Charge transfer with four strictly correlated electrons on 7 sites of a simple cubic lattice

A finite lattice model has four electrons, at most one per site. The sites are A (0,0,0), B (0,1,0), C (2,0,0), D (3,0,0), E (2,0,1), F (2,1,1), G (2,0,2). The Coulomb pair energy 120/r is rounded to w = 120, 85, 69, 60, 54, 49, 42, 40, 38 at squared distances r² = 1, 2, 3, 4, 5, 6, 8, 9, 10. For 0 ≤ x ≤ 0.6 the mean occupations are ρ = A 0.6, B 1 − x, C 0.6 − x, D 0.1 + x, E 1 − x, F 0.4 + x, G 0.3 + x. A plan is a mixture of configurations (lists of occupied sites) with these means, and V(x) is the least mean repulsion of any plan.

The pair energies are
    B  C   D   E   F   G
A 120 60  40  54  49  42
B     54  38  49  54  40
C        120 120  85  60
D             85  69  54
E                120 120
F                     85

Lower bounds. For a potential u on the sites, let c be the least of repulsion minus summed u over the 35 configurations. Averaging over a plan gives V(x) ≥ c + Σ u_i ρ_i(x), a line of slope u_D + u_F + u_G − u_B − u_C − u_E. Each u below is optimal at the stated x, and a configuration that attains c is in brackets.
1. At x = 0, u = (35, 32, 71, 0, 125, 60, 21) has c = 457 − 263 = 194 (ABCE) and Σuρ = 250.9 − 147x, so V ≥ 444.9 − 147x.
2. At x = 0.6, u = (31, 29, 41, 0, 131, 82, 53) has c = 446 − 273 = 173 (ABEF) and Σuρ = 251.9 − 66x, so V ≥ 424.9 − 66x.
3. Lines 1 and 2 cross at x ≈ 0.25, where u = (32, 29, 57, 0, 125, 60, 32) has c = 386 − 186 = 200 (ABDE) and Σuρ = 241 − 119x, so V ≥ 441 − 119x.
4. Lines 1 and 3 cross at x ≈ 0.14, where u = (32, 29, 68, 0, 125, 60, 21) has c = 386 − 186 = 200 (ABDE) and Σuρ = 244.3 − 141x, so V ≥ 444.3 − 141x.
5. Lines 2 and 3 cross at x ≈ 0.30, where u = (32, 29, 42, 0, 131, 81, 53) has c = 446 − 273 = 173 (ABEF) and Σuρ = 252.7 − 68x, so V ≥ 425.7 − 68x.

Upper bounds. At both ends, and wherever the highest line changes, a plan attains it:
x = 0: 0.3 ABEF + 0.3 BCEG + 0.2 ABCE + 0.1 ABDE + 0.1 BCEF costs 0.3·446 + 0.3·443 + 0.2·457 + 0.1·386 + 0.1·482 = 444.9.
Lines 1 and 4, x = 0.6/6 = 0.1: 0.3 ABEF + 0.3 BCEG + 0.2 ABDE + 0.1 ACFG + 0.1 BCEF costs 0.3·446 + 0.3·443 + 0.2·386 + 0.1·381 + 0.1·482 = 430.2.
Lines 4 and 3, x = 3.3/22 = 0.15: 0.3 ABEF + 0.3 BCEG + 0.15 ABDE + 0.1 ADEF + 0.1 BCFG + 0.05 ACFG costs 0.3·446 + 0.3·443 + 0.15·386 + 0.1·417 + 0.1·378 + 0.05·381 = 423.15.
Lines 3 and 5, x = 15.3/51 = 0.3: 0.3 ABEF + 0.3 BDEG + 0.2 ACFG + 0.1 ADEF + 0.1 BCFG costs 0.3·446 + 0.3·386 + 0.2·381 + 0.1·417 + 0.1·378 = 405.3.
Lines 5 and 2, x = 0.8/2 = 0.4: 0.2 ABEF + 0.2 ADFG + 0.2 BCFG + 0.2 BDEG + 0.1 ADEF + 0.1 AEFG costs 0.2·446 + 0.2·339 + 0.2·378 + 0.2·386 + 0.1·417 + 0.1·470 = 398.5.
x = 0.6: 0.6 ADFG + 0.3 BEFG + 0.1 BDEF costs 0.6·339 + 0.3·468 + 0.1·415 = 385.3.
Mixing neighbouring plans attains it in between, so V is exact throughout. Its greatest sag below its end-to-end chord is 9.8, and relative to that the largest gap was 31% with 2 lines, 2.4% with 3 and 2.0% with 4.

At a kink two potentials are optimal, so their difference stops a combination of counts n from fluctuating:
x | slope | in every optimal plan
0.1 | −147 → −141 | n(ABC) = 2
0.15 | −141 → −119 | n(G) − n(C) = 0
0.3 | −119 → −68 | 7n(FG) + 2n(E) − 5n(C) = 9, and also n(CE) = 1
0.4 | −68 → −66 | n(F) − n(AC) = 0
For any bias b between −119 and −68, V(x) − bx is least at x = 0.3.